Slowest relaxation of collisions that conserve two charges

N particles react by
A + C ⇌ 2B, k = 1 forward, 6 back
A + E ⇌ B + D, k = 1 forward, 3 back
B + E ⇌ C + D, k = 4 forward, 2 back
at rates k·nn′/N, or k·n(n − 1)/N for like reactants. Bound the master equation's least nonzero decay rate Δ, over all compositions, as N → ∞.

All bounds are rounded outwards (lower ones down, upper ones up). The percentage width comes from the printed bounds.

Write dp/dt = −Hp/N. Detailed balance holds at A:B:C:D:E = 3:1:2:1:1, so H is similar to a sum of positive terms hᵢⱼ, one for each pair of particles. It conserves n(B) + 2n(C) − n(D) and n(B) + 2n(C) + n(E). Two particles: H = [[1,−12], [−1,12]] on AC,BB; H = [[1,−3], [−1,3]] on AE,BD; H = [[4,−2], [−4,2]] on BE,CD; and H = 0 on any other pair. So a pair term has norm 13.

Upper bounds. The fractions obey a′ = −ac − ae + 6b² + 3bd, b′ = 2ac + ae − 12b² − 3bd − 4be + 2cd, c′ = −ac + 6b² + 4be − 2cd, d′ = ae − 3bd + 4be − 2cd, e′ = −ae + 3bd − 4be + 2cd. Near an equilibrium, linear observables are eigenfunctions up to an error of order 1/√N, so each nonzero eigenvalue x of the linearized dynamics is at least Δ. Among the species present, its matrix is minus the Jacobian. For absent species it is instead minus the rate matrix of one such particle in that background, which counts as lost when a reaction leaves two of them. A search for equilibria with low x gave these examples. By composition A:B:C:D:E,
1:0:0:0:0 has [[0,0,0,0,0], [0,0,0,0,0], [0,0,1,0,0], [0,0,0,0,0], [0,0,0,0,1]], x³(x − 1)² = 0, so Δ ≤ 1.
0:0:1:0:0 has [[1,0,0,0,0], [0,0,0,0,0], [0,0,0,0,0], [0,0,0,2,0], [0,0,0,0,0]], x³(x − 1)(x − 2) = 0, so Δ ≤ 1.
0:0:0:0:1 has [[1,0,0,0,0], [0,4,0,0,0], [0,0,0,0,0], [0,0,0,0,0], [0,0,0,0,0]], x³(x − 1)(x − 4) = 0, so Δ ≤ 1.
18:0:0:1:0 has [[0,0,0,0,0], [0,3,0,0,−18], [0,0,20,0,0], [0,0,0,0,0], [0,−3,0,0,18]]/19, x³(19x − 20)(19x − 21) = 0, so Δ ≤ 20/19.
0:0:1:0:1 has [[1,0,0,0,0], [0,2,0,−1,0], [0,0,0,0,0], [0,−2,0,1,0], [0,0,0,0,0]], x³(x − 1)(x − 3) = 0, so Δ ≤ 1.
0:0:0:2:3 has [[3,−6,0,0,0], [−3,18,−4,0,0], [0,−12,4,0,0], [0,0,0,0,0], [0,0,0,0,0]]/5, x³(25x² − 125x + 72) = 0, so Δ ≤ (25 − √337)/10 ≤ 0.6643.

Lower bounds. H² sums products of pair terms that coincide (≥ 0), share one particle (T) or are disjoint (R ≥ 0). If T + tR ≥ κH for n particles and some fixed t, averaging over the n-subsets of N particles gives T + tR(n − 3)/(N − 3) ≥ κH(N − 2)/(n − 2). For large N the left side is at most H², so Δ ≥ κ/(n − 2). For n = 3, κ is the least generalized eigenvalue away from the zero mode. On the classes of connected states on which H acts, leaving out repeated spectra:
AAC,ABB: H = [[2,−12], [−2,12]], T = [[2,−12], [−2,12]], κ = 1
ABC,BBB: H = [[1,−36], [−1,36]], T = [[24,−864], [−24,864]], κ = 24
ABE,ACD,BBD: H = [[5,−2,−6], [−4,3,−12], [−1,−1,18]], T = [[11,2,−90], [4,4,−72], [−15,−6,162]], 7κ² − 69κ + 36 = 0, κ = (69 − 3√417)/14
ACE,BBE,BCD: H = [[2,−12,−3], [−1,20,−2], [−1,−8,5]], T = [[2,−84,15], [−7,224,−35], [5,−140,20]], 7κ² − 80κ − 35 = 0, κ = (40 − 3√205)/7
ADE,BDD: H = [[1,−6], [−1,6]], T = [[3,−18], [−3,18]], κ = 3
AEE,BDE,CDD: H = [[2,−3,0], [−2,7,−4], [0,−4,4]], T = [[2,−15,12], [−10,35,−20], [8,−20,8]], (κ + 2)(κ − 5) = 0, κ = −2
BCE,CCD: H = [[4,−4], [−4,4]], T = [[8,−8], [−8,8]], κ = 2
BEE,CDE: H = [[8,−2], [−8,2]], T = [[32,−8], [−32,8]], κ = 4
That proves nothing.
For n = 4, t = 1, κ is the least generalized eigenvalue away from the zero mode. On the worst classes of connected states on which H acts, leaving out repeated spectra:
AAAC,AABB: H = [[3,−12], [−3,12]], T + R = [[6,−24], [−6,24]], κ = 2
AABE,AACD,ABBD: H = [[6,−2,−6], [−4,4,−12], [−2,−2,18]], T + R = [[24,4,−96], [8,10,−84], [−32,−14,180]], 4κ² − 47κ + 52 = 0, κ = (47 − 9√17)/8
AACC,ABBC,BBBB: H = [[4,−12,0], [−4,13,−72], [0,−1,72]], T + R = [[12,−48,864], [−16,120,−5184], [4,−72,4320]], κ² − 63κ + 168 = 0, κ = (63 − √3297)/2
AACE,ABBE,ABCD,BBBD: H = [[4,−12,−3,0], [−2,21,−2,−9], [−2,−8,6,−36], [0,−1,−1,45]], T + R = [[12,−120,6,216], [−20,282,−27,−486], [4,−108,57,−1296], [4,−54,−36,1566]], 37κ³ − 1824κ² + 19086κ − 20124 = 0, κ = 1.185
AAEE,ABDE,ACDD,BBDD: H = [[4,−3,0,0], [−4,8,−4,−12], [0,−4,5,−12], [0,−1,−1,24]], T + R = [[12,−24,12,36], [−32,64,−16,−288], [16,−16,16,−144], [4,−24,−12,396]], 9κ³ − 200κ² + 768κ + 768 = 0, κ = −0.8189
ACCE,BBCE,BCCD: H = [[3,−12,−3], [−2,20,−4], [−1,−8,7]], T + R = [[6,−96,30], [−16,252,−78], [10,−156,48]], 3κ² − 41κ − 2 = 0, κ = (41 − √1705)/6
ACEE,BBEE,BCDE,CCDD: H = [[3,−12,−3,0], [−1,28,−2,0], [−2,−16,9,−8], [0,0,−4,8]], T + R = [[6,−168,0,24], [−14,576,−59,16], [0,−472,103,−88], [8,64,−44,48]], 3κ³ − 83κ² + 376κ + 556 = 0, κ = −1.166
ADEE,BDDE,CDDD: H = [[2,−6,0], [−2,10,−6], [0,−4,6]], T + R = [[8,−48,36], [−16,88,−60], [8,−40,24]], κ² − 8κ − 8 = 0, κ = 4 − 2√6
AEEE,BDEE,CDDE: H = [[3,−3,0], [−3,11,−4], [0,−8,4]], T + R = [[6,−30,12], [−30,102,−36], [24,−72,24]], κ² − 8κ − 12 = 0, κ = 4 − 2√7
That proves nothing.

Lower bounds on Δ as n grows. Knabe's version uses only the n-particle gap ε and the pair term's norm, and the other columns are κ/(n − 2):
n | largest matrix | gap ε of H ≥ | Knabe (ε − 13)/(n − 2) | t = 0 | t = 1 | t = 100 | seconds
3 | 3 | 2.725 | none | fails (≈ −2.0) | fails (≈ −2.0) | fails (≈ −2.0) | 0.03
4 | 4 | 3.255 | none | fails (≈ −0.65) | fails (≈ −0.65) | fails (≈ −0.65) | 0.05
5 | 6 | 4 | none | fails (≈ −0.22) | fails (≈ −0.22) | fails (≈ −0.21) | 0.08
7 | 9 | 5.263 | none | 0.143 | 0.143 | 0.143 | 0.4
10 | 16 | 7.266 | none | 0.340 | 0.340 | 0.340 | 1
15 | 31 | 10.57 | none | 6/13 | 6/13 | 6/13 | 3

So 6/13 ≤ Δ ≤ 0.6643, a width of 31% of the upper bound. A worst state (uncertified) at n = 15, t = 100 has mean composition 5:≈0:2:31:62%, against 0:0:0:40:60% for the best equilibrium above.